A moment bootstrap for the extended Hubbard model on the simple cubic lattice at n = 1

Spin-½ electrons move on an infinite three-dimensional lattice. The bond vectors, in the lattice basis, are (1,0,0), (0,1,0), (0,0,1). Each site has six bonds.

  H = Σ_bonds [−t T_ij + V q_i q_j] + Σ_sites (U/2) q_i²,

with T_ij = Σ_σ (c†_iσ c_jσ + h.c.) and q_i = n_i − 1. Here t = 1, V = 1.5 and U = 1. There is n = 1 electron per site, and e is the ground-state energy per site. Which families of operators raise the lower bound on e most?

Bounds on e are rounded outwards (lower ones down, upper ones up). Gaps and percentages come from the rounded bounds.

For any operators O_a, the matrix ⟨O_a† O_b⟩ is positive semidefinite. The expectation values (moments) of a ground state averaged over the symmetries of H, particle–hole included, obey this. So the least energy of all symmetric moments that do, and that have the given density, is a lower bound, which a sum of squares certifies. Sites are named by position, so 100 is the site at (1,0,0). The equation of motion
  [c↑(111), H] = −[c↑(011) + c↑(101) + c↑(110) + c↑(112) + c↑(121) + c↑(211)] + (n↓(111) − ½) c↑(111) + 1.5 [q(011) + q(101) + q(110) + q(112) + q(121) + q(211)] c↑(111)
suggests which O to try.

Positive density matrices on single bonds, kept throughout, give e ≥ −8.3246. At that optimum the amplitudes g = ⟨c†_i↑ c_j↑⟩ around a site have Σg² = 6 × 0.4743² ≈ 1.350, above Pauli's limit ⟨n↑⟩(1 − ⟨n↑⟩) = 0.500 × 0.500 ≈ 0.250. Operators are taken from windows: those of radius 0 to 2, counted in bonds, around the sites 000 001 hold 2, 12 and 38 sites. Taking as O every c_i and c†_i in the largest window gives −6.0942. That optimum has Σg² = 6 × 0.1866² ≈ 0.209. The site is empty, spin up, spin down or doubly occupied with probabilities 0.482, 0.018, 0.018 and 0.482, for which Cauchy–Schwarz allows 0.018(√0.482 + √0.482)² ≈ 0.035, so no state has these moments. Adding b_iσ = (2n_i,−σ − 1)c_iσ gives −5.0485. With windows of radius 0, 1 and 2 this bound is −8.3246, −5.1623 and −5.0485.

Upper bounds come from trial states. Uncorrelated sites, filled at random so as to minimize just the on-site terms, have energy 0. A Hartree–Fock state in a doubled cell (densities that differ by up to 1.91 on equivalent sites) gives e ≤ −4.3717. Separate rods holding 2/3 of the bonds, in matrix-product states of bond dimension 50, give e ≤ −2.8953. A gap is the distance from a lower bound to −4.3717, relative to the energy 4.3717 gained over the uncorrelated sites.

Each round now tries every remaining family and keeps the best. One-site operators fill the window of radius 2, and the others that of radius 1, which has 15 bonds. Here a pair i, j is a bond; S is the spin. Adjoints and all spin components are included. The 4-site ρ is the density matrix of the sites 000 001 010 011. A ground state also has ⟨[H, O]⟩ = 0, which is tried for number-conserving O of low degree whose equation needs no new moments. Each entry is the rise of the rounded lower bound, in percent of the distance 0.6768 from −5.0485 to the upper bound, and 0 stands for anything under 0.05.
family | new moments at first | round 1 | round 2 | round 3 | round 4 | round 5 | round 6
{n_i, n_i², S_i, c†_i c_j} | 87 | 28.6 | 4.2 | 5.5 | kept | kept | kept
{c_i c_i, c_i c_j} | 32 | 0 | 0 | 0 | 0 | 0 | 0
q_i c_j | 39 | 83.8 | kept | kept | kept | kept | kept
S_i c_j | 50 | 19.9 | 6.4 | kept | kept | kept | kept
c†_i c_j c_j | 39 | 5.3 | 2.4 | 0.5 | 0.2 | kept | kept
S_i S_j | 24 | 0 | 0 | 0 | 0 | 0 | 0
S_i b_j | 50 | 20.6 | 0.9 | 0.2 | 0 | 0 | 0.1
q_i b_j | 39 | 49.8 | 5.5 | 2.6 | 0.1 | 0.2 | kept
4-site ρ | 96 | 21.8 | 0.4 | 0 | 0 | 0 | 0.3
⟨[H, O]⟩ = 0 | 0 | no equations | no equations | no equations | 0 | 0 | 0
Most of what q_i b_j offered in round 1 is also supplied by q_i c_j. Most of what {n_i, n_i², S_i, c†_i c_j} offered in round 1 is also supplied by q_i c_j.

In the ladder each row adds to those above it. The last columns are some uncertified means at one optimum. Sums and limits use their unrounded values.
added | moments | largest matrix | seconds for this solve alone | lower bound | gap | q_i² | T_ij | q_i q_j | S_i·S_j | Σg² | its Cauchy–Schwarz limit
bonds only | 7 | 4 | <0.1 | −8.3246 | 90% | 0.658 | 1.897 | −0.658 | −0.256 | 1.350 | 0.225
c_i | 15 | 38 | <0.1 | −6.0942 | 39% | 0.964 | 0.746 | −0.964 | −0.027 | 0.209 | 0.035
b_i | 29 | 76 | <0.1 | −5.0485 | 15% | 0.843 | 0.559 | −0.843 | −0.060 | 0.117 | 0.132
q_i c_j | 68 | 106 | 0.2 | −4.4815 | 2.5% | 0.940 | 0.305 | −0.897 | −0.014 | 0.035 | 0.056
S_i c_j | 131 | 136 | 0.3 | −4.4379 | 1.5% | 0.943 | 0.283 | −0.903 | −0.007 | 0.030 | 0.054
{n_i, n_i², S_i, c†_i c_j} | 210 | 136 | 0.7 | −4.4006 | 0.66% | 0.950 | 0.261 | −0.909 | −0.006 | 0.026 | 0.048
c†_i c_j c_j | 273 | 166 | 0.9 | −4.3991 | 0.63% | 0.949 | 0.260 | −0.910 | −0.006 | 0.025 | 0.048
q_i b_j | 349 | 196 | 1 | −4.3977 | 0.59% | 0.949 | 0.261 | −0.909 | −0.006 | 0.026 | 0.048
4-site ρ | 414 | 196 | 1 | −4.3955 | 0.54% | 0.949 | 0.262 | −0.908 | −0.006 | 0.026 | 0.048
all the others at once | 583 | 226 | 2 | −4.3949 | 0.53% | 0.949 | 0.260 | −0.909 | −0.006 | 0.025 | 0.048
A spin with six neighbours has Σ_j S_i·S_j ≥ −2. In the row 'b_i', a site holds a spin with probability 0.156, which allows −0.312, yet the sum is −0.358. The later rows respect this to 0.01.

From the bound −4.3955 after round 6, leaving out q_i c_j costs 0.0685; c_i costs 0.0341; {n_i, n_i², S_i, c†_i c_j} costs 0.0059; q_i b_j costs 0.0035; S_i c_j costs 0.0024; 4-site ρ costs 0.0022; c†_i c_j c_j costs 0.0020; b_i costs 0.0018.

The gap 0.0232 of the best bound splits among the terms of H by the difference of their uncertified means:
term | coefficient per site | mean in the bound | in the best trial state | part of the gap
q_i² | 0.5 | 0.94937 | 0.95535 | 0.0030
T_ij | −3 | 0.26015 | 0.23964 | 0.0615
q_i q_j | 4.5 | −0.90869 | −0.91788 | −0.0414
These approximate parts add up to 0.0231.

Result: −4.3949 ≤ e ≤ −4.3717, a gap of 0.53%.